Uncertainty principles compared for a Coulomb-plus-quadratic potential in three dimensions

A particle in three dimensions has H = −∇² + V with V = 4r² − 1/r (ħ²/2m = 1). E₀ is its lowest energy. Find which inequalities for the kinetic energy T bound E₀, and how well.

Bounds are rounded outwards (lower ones down, upper ones up). Gaps and percentages come from the rounded numbers as printed.

The ground state has no node, so work among radial states. Here ∇²ψ = ψ″ + 2ψ′/r, with weight r².

The radial field r^q has divergence (q + 2)r^(q − 1), so Cauchy–Schwarz gives 4T⟨r^(2q)⟩ ≥ (q + 2)²⟨r^(q − 1)⟩². The power means ⟨r^k⟩^(1/k) grow with k.

Hardy, q = −1. T ≥ (1/4)⟨1/r²⟩, so H ≥ U = 4r² − 1/r + 1/(4r²), and
  r²(U + 1/3) = 4r⁴ + r²/3 − r + 1/4 = 4(r² − 1/8)² + (4/3)(r − 3/8)² ≥ 0
gives E₀ ≥ −1/3 > −0.334.

Coulomb, q = 0. With s = 1/⟨1/r⟩, T ≥ 1/s², while ⟨r²⟩ ≥ s² and ⟨1/r⟩ = 1/s. So ⟨H⟩ ≥ F = 4s² − 1/s + 1/s², and
  s²(F − 5/2) = 4s⁴ − 5s²/2 − s + 1 = 4(s² − 5/12)² + (5/6)(s − 3/5)² + 1/180 ≥ 0
gives E₀ ≥ 5/2 = 2.5.

Heisenberg, q = 1. With s = √⟨r²⟩, T ≥ 9/(4s²). But ⟨1/r⟩ ≥ 1/s points the wrong way for −1/r, so the minimum of 4s² − 1/s + 9/(4s²), about 4.816, is not shown to be a bound. Numerically it lies above E₀.

Sharing T. A share α holds off the attraction, as αT − ⟨1/r⟩ ≥ −1/(4α) by q = 0, and the rest uses q = 1, with s = √⟨r²⟩ and T ≥ 9/(4s²). The best share is near 0.27. For α = 1/4 the rest is at least F = 4s² + 27/(16s²), and
  s²(F − 83/16) = 4s⁴ − 83s²/16 + 27/16 = 4(s² − 83/128)² + 23/4096 ≥ 0
gives E₀ ≥ −1 + 83/16 = 67/16 > 4.187.

Upper bound. The mean energy of any trial state is at least E₀. The state ψ = e^(−a²r²/2) has ⟨rⁿ⁺²⟩/⟨rⁿ⟩ = (n + 3)/(2a²) and ⟨r⟩ = 2/(√π·a), and kinetic energy 3a²/2. So ⟨H⟩ = 3a²/2 + 6/a² − 2a/√π, which has a minimum near a = 1.52, and a = 3/2 gives E₀ ≤ 27/8 + 8/3 − 3/√π = 145/24 − 3/√π < 4.350.

So 4.187 ≤ E₀ ≤ 4.350, a gap of 4.7% of the kinetic energy (3.49). Numerically (uncertified) E₀ ≈ 4.3204. On the same scale the lower bounds −0.334, 2.500 and 4.187 miss it by 133%, 52% and 3.8%, and the upper by 0.85%.